Torsional levels of difluorodisulfane

Let φ be the F–S–S–F dihedral angle of difluorodisulfane (SMILES FSSF). In cm⁻¹, on 2π-periodic functions,

H = −(d/dφ)F(d/dφ) + V, F = 1.22 + 0.15 cos φ − 0.02 cos 2φ − 0.03 cos 3φ,
V = 5783 + 10 cos φ + 5923 cos 2φ + 490 cos 3φ + 7 cos 4φ + 166 cos 5φ − 144 cos 6φ.

V was fitted to MP2/def2-TZVPP energies along a relaxed scan (rms error 30 cm⁻¹), and F to the inverse reduced moment of inertia; the rounded numbers define H. Let E₀ < E₁ < … be the levels whose states are even in φ. Bound the ground level E₀ and the spacings above it, and find what they prove about the shape of difluorodisulfane. All claims are about this model, not about experiment.

Bounds, including derived ones, the tabulated min U and any figure marked "at least" or "at most", are rounded outwards (lower ones down, upper ones up). Percentages come from the printed numbers.

Between 0° and 180°, V peaks at 0° (12235.0) and 180° (10903.0). The well at 88° has V = 0.167 and V″ = 18194.5, so its harmonic quantum is √(2·1.24821·18194.5) = 213.122 and its harmonic ground level 106.728.

For any S(φ), Barta's inequality with exp S gives E₀ ≥ min U, where U = V − (FS′)′ − FS′². A cosine series S makes U a polynomial in cos φ, whose minimum is checked by Sturm's theorem.

S = 2.838 cos φ − 21.29 cos 2φ gives U ≈ 4682.96 + 7.15 cos φ + 5831.86 cos 2φ + 427.31 cos 3φ + 1103.58 cos 4φ + 238.33 cos 5φ − 151.25 cos 6φ − 13.60 cos 7φ, with the minima 105.77 at 82° and 105.76 at 91°.

S = 4.621 cos φ − 21.44 cos 2φ + 0.577 cos 3φ gives a U with the minima 105.94 at 84° and 105.96 at 92°.

S = 6.62897 cos φ − 31.40317 cos 2φ + 1.24046 cos 3φ − 2.44495 cos 4φ gives a U with the minima 107.0706 at 82°, 107.0704 at 91° and 107.0714 at 102°.

cosines in S | best min U found | distance to the upper bound 107.090116, relative to the zero-point energy 107 | time
1 | 0.1 | 100% | 70 ms
2 | 105.7 | 1.3% | 100 ms
3 | 105.9 | 1.1% | 100 ms
4 | 107.070 | 0.019% | 200 ms
6 | 107.08977 | 0.00032% | 400 ms

Excited levels need another argument. Keep cos mφ for m ≤ M. Within the omitted waves H ≥ 1.07m², and only the first 6 of them couple back, so a finite matrix bounds every level from below. That floor passes E₁ only from m ≈ √(321.7/1.07) = 17.3. The upper ends are Ritz values, and the results after this table use M = 56.

M | E₀ | E₁ | time
14 | [−1323, 131] | [−1204, 484] | 10 ms
28 | [−653, 108] | [−508, 323] | 20 ms
42 | [107.090112, 107.090116] | [321.72329, 321.72359] | 40 ms
56 | [107.090115, 107.090116] | [321.723572, 321.723573] | 70 ms

In this table Barta's bound with 4 cosines is passed at M = 42. The lowest harmonic level, 106.728, is too low by at least 0.36.

With E₁ in [321.723572, 321.723573], the spacing E₁ − E₀ is 214.63 to 214.64. The same truncation works in the other sector, where the bounds are subtracted before rounding. Among sin mφ, the lowest level is at most 3×10⁻⁸ above E₀. E₀ is about 10795.9 below the lowest peak, at 180°.

Gaps and ratios use the printed bounds unless stated. Intermediate decimals and uncertified values are each rounded from full precision.